Cutting an acyclic C₁₃H₁₅ radical into fragments: lower bounds in the Hubbard model

The molecule is C₁₃H₁₅, with the SMILES [CH2]C(=CC(=C)C=C)C(C=C)=CC=C. Its 13 carbons, numbered in that order, have one π orbital each, and the 12 bonds are 1–2–3–4–5, 6–7, 8–9–10, 11–12–13, 2–8, 4–6 and 8–11. The Hamiltonian is H = −t Σ hᵢⱼ + U Σ nᵢ↑nᵢ↓, where hᵢⱼ = Σσ (c†ᵢσ cⱼσ + h.c.) hops along a bond. Here t = 1 and U = 6, so energies are in units of t.

We bound E₀, the lowest energy of this finite lattice model with 13 π electrons, using interacting pieces of at most six atoms.

Bounds are rounded outwards (lower ones down, upper ones up, after a tiny safety margin that can shift even round values). Gaps and percentages come from the printed numbers.

From above, the best determinant found gives −3.871 and a matrix-product state of bond dimension 200 gives E₀ ≤ −5.079, with a hopping energy of −9.28. For a lower bound, put xᵢ = nᵢ − 1 and qᵢ = xᵢ²/2. Since Σxᵢ = 0, the on-site terms equal 6Σqᵢ. If H is cut into pieces, E₀ is at least the sum of their lowest eigenvalues, each taken over all electron numbers N and spins S (Anderson's bound).

Start with the bonds. Each term is shared equally among those of the 12 pieces that contain it. Like pieces share a row.

piece | how many | N, S | energy ≥
−h₁₂ + 6q₁ + 2q₂ | 2 | 2, 0 | −0.8285
−h₂₃ + 2q₂ + 3q₃ | 5 | 2, 0 | −1.1085
−h₂₈ + 2(q₂ + q₈) | 1 | 2, 0 | −1.2361
−h₆₇ + 3q₆ + 6q₇ | 3 | 2, 0 | −0.7604
−h₁₁,₁₂ + 3(q₁₁ + q₁₂) | 1 | 2, 0 | −1.0001

So E₀ ≥ −2×0.8285 − 5×1.1085 − 1.2361 − 3×0.7604 − 1.0001 = −11.7169. The pieces' ground states disagree: ⟨q₂⟩ is 0.073 in {1, 2} but 0.138 in {2, 8} (the trial state has 0.075). Moving a little of a term to the piece where it contributes the higher energy raises the sum.

The next table tunes the shares, then adds a free-electron piece that spans the whole graph (its minimum is −Σ|one-electron levels|), and then lets overlapping pieces trade terms Sᵢ·Sⱼ, xᵢxⱼ and longer hops that cancel in the sum. A piece that lies inside a larger one is dropped.

pieces | how many | atoms in each | equal | tuned | free piece | trades | gap/hopping energy | seconds
bonds | 12 | 2 | −11.717 | −11.424 | −10.213 | −10.213 | 55% | 0.9
stars (an atom and its neighbours) | 8 | 3–4 | −6.912 | −5.692 | −5.692 | −5.610 | 5.7% | 0.8
connected triples | 14 | 3 | −7.640 | −6.515 | −6.515 | −6.418 | 14% | 1.3
connected sets of four | 18 | 4 | −7.568 | −5.599 | −5.599 | −5.444 | 3.9% | 8.1
bonds with all their neighbours | 7 | 4–6 | −6.733 | −5.377 | −5.377 | −5.294 | 2.3% | 7.8

For the bonds with all their neighbours, the three steps remove 82%, 0% and 5% of the equal shares' gap.

Here is a whole certificate on the bonds with all their neighbours, with the shares from the column “tuned” rounded. A piece's slack is its mean in the trial state less its bound.

piece | copies | N, S | energy ≥ | slack
−0.67h₁₂ − 0.64h₂₃ − 0.35h₂₈ − 0.21h₃₄ + 3.97q₁ + 3.96q₂ + 3.52q₃ − 0.12q₄ + 0.19q₈ | 1 | 5, 1/2 | −0.790 | 0.072
−0.33h₁₂ − 0.21h₂₃ − 0.32h₂₈ − 0.09h₈₉ − 0.14h₈,₁₁ + 2.03q₁ + 2.17q₂ + 0.14q₃ + 1.56q₈ − 0.02q₉ + 0.15q₁₁ | 1 | 6, 0 | −0.459 | 0.047
−0.15h₂₃ − 0.42h₃₄ − 0.41h₄₅ − 0.17h₄₆ − 0.08q₂ + 2.43q₃ + 2.2q₄ + 2.58q₅ + 0.12q₆ | 1 | 5, 1/2 | −0.494 | 0.044
−0.33h₂₈ − 0.91h₈₉ − 0.45h₈,₁₁ − h₉,₁₀ − 0.05q₂ + 4.53q₈ + 6.02q₉ + 6q₁₀ + 0.77q₁₁ | 1 | 5, 1/2 | −1.220 | 0.075
0.02(q₈ + q₁₁) | 1 | 2, 0 or 2, 1 | −0.001 | 0.004
−0.37h₃₄ − 0.59h₄₅ − 0.83h₄₆ − h₆₇ − 0.09q₃ + 3.92q₄ + 3.42q₅ + 5.88q₆ + 6q₇ | 1 | 4, 0 or 6, 0 | −1.265 | 0.017
−0.41h₈,₁₁ − (h₁₁,₁₂ + h₁₂,₁₃) − 0.3q₈ + 5.06q₁₁ + 6(q₁₂ + q₁₃) | 1 | 4, 0 | −1.156 | 0.047

So E₀ ≥ −0.790 − 0.459 − 0.494 − 1.220 − 0.001 − 1.265 − 1.156 = −5.385. The slacks add up to 0.306, which is this certificate's gap, and 25% of that lies in the piece on {2, 8, 9, 10, 11}. The best entry in the table of all the cuts gives −5.294 ≤ E₀ ≤ −5.079.